Frustrating spins 1 on a triakis tetrahedron

All 8 sites have spin s = 1. H = Σ J Sᵢ·Sⱼ over 18 bonds:
J = 1 on 1–4, 2–4, 2–8, 3–4, 4–5, 4–6, 4–7, 6–8, 7–8
J = x on 1–2, 1–7, 2–3, 2–6, 2–7, 3–6, 5–6, 5–7, 6–7
As x rises from 0, bound the first point x* at which the ground state's total spin changes.

Bounds are rounded outwards (lower ones down, upper ones up), and the intercepts and slopes of the states' lines are rounded up. Percentages come from the printed bounds.

Write H = A + xB. For x ≤ 0, Lieb–Mattis applies to the sublattices {1,2,3,5,6,7} and {4,8}, of spins 6×1 = 6 and 2×1 = 2, so S = 4. Let E be the lowest energy with S = 4, and F that of the other 8 sectors. Certified diagonalization (<0.1 s) gives, at x = 0:
S | multiplets | energy ≥ | slope ⟨B⟩ ≤
0 | 91 | −7.001 | 0.334
1 | 232 | −8.001 | 3.001
2 | 280 | −8.933 | 4.872
3 | 238 | −9.895 | 6.746
4 | 154 | −10.870 | 8.621
5 | 76 | −8.058 | 8.657
6 | 28 | −4.233 | 8.968
7 | 7 | 1.837 | 8.982
The one sector left out has energy ≥ 8.999.

Split B into solvable pieces, with S(…) summing spins:
  0.5 S(1,2,7)² ≥ 0; likewise S(2,3,6)² and S(5,6,7)²
Subtract the squares' s(s+1) terms, 4.5×2 = 9. So B ≥ −9. By Weyl, F ≥ −9.895 − 9x while E's state at x = 0 gives E ≤ −10.869 + 8.621x, so x* ≥ 0.974/17.621 ≥ 0.0552.

E and F are concave, so they lie above their chords and below their states' lines ⟨A⟩ + x⟨B⟩. The spin holds while one of E's lines is under F's chords, and has changed once one of F's lines is under E's chords. A coarse scan first finds the spin changed at x = 0.5, so start there.
x = 0.5: E ≥ −6.748 with line −10.521 + 7.547x, and F ≥ −8.624 (S = 1) with line −7.016 − 3.213x.
  −10.869 + 8.621x minus F's chord is −0.974 at 0 and 2.0655 at 0.5, so x* ≥ 0.5×0.974/3.0395 ≥ 0.16.
  −7.016 − 3.213x minus E's chord is 3.854 at 0 and −1.8745 at 0.5, so x* ≤ 0.5×3.854/5.7285 ≤ 0.34.
x = 0.2: E ≥ −9.165 with line −10.845 + 8.402x, and F ≥ −8.886 (S = 3) with line −9.694 + 4.044x.
  [0, 0.2] is safe: at worst, at 0.2, −9.164 < −8.886.
  −10.845 + 8.402x minus F's chord is −0.2786 at 0.2 and 1.98 at 0.5, so x* ≥ 0.2 + 0.3×0.2786/2.2586 ≥ 0.237.
  −9.694 + 4.044x minus E's chord is 0.2798 at 0.2 and −0.924 at 0.5, so x* ≤ 0.2 + 0.3×0.2798/1.2038 ≤ 0.270.
x = 0.29: E ≥ −8.416 with line −10.805 + 8.241x, and F ≥ −8.531 (S = 3) with line −9.643 + 3.84x.
  −10.805 + 8.241x minus F's chord is −0.2708 at 0.2 and 0.11589 at 0.29, so x* ≥ 0.2 + 0.09×0.2708/0.38669 ≥ 0.2630.
  −9.643 + 3.84x minus E's chord is 0.29 at 0.2 and −0.1134 at 0.29, so x* ≤ 0.2 + 0.09×0.29/0.4034 ≤ 0.2648.
x = 0.264: E ≥ −8.6306 with line −10.8198 + 8.293x, and F ≥ −8.6314 (S = 3) with line −9.6618 + 3.9036x.
  −10.8198 + 8.293x minus F's chord is −0.2752 at 0.2 and 0.000952 at 0.264, so x* ≥ 0.2 + 0.064×0.2752/0.276152 ≥ 0.2637.
  −9.6618 + 3.9036x minus E's chord is 0.28392 at 0.2 and −0.0006496 at 0.264, so x* ≤ 0.2 + 0.064×0.28392/0.2845696 ≤ 0.2639.

So 0.2637 ≤ x* ≤ 0.2639. The width is 0.076% of the lower end, and Weyl's bound reached 21% of that end. To first order in x, S = 0 would cross at (−7.001 + 10.87)/(8.621 − 0.334) ≈ 0.467. Classical spins start to cant near 0.250. Further diagonalization finds a ground state with S = 3 at x = 0.265; S = 1 at x = 0.5, 1, 1.5, 2, 3 and 5; S = 0 at x = 10.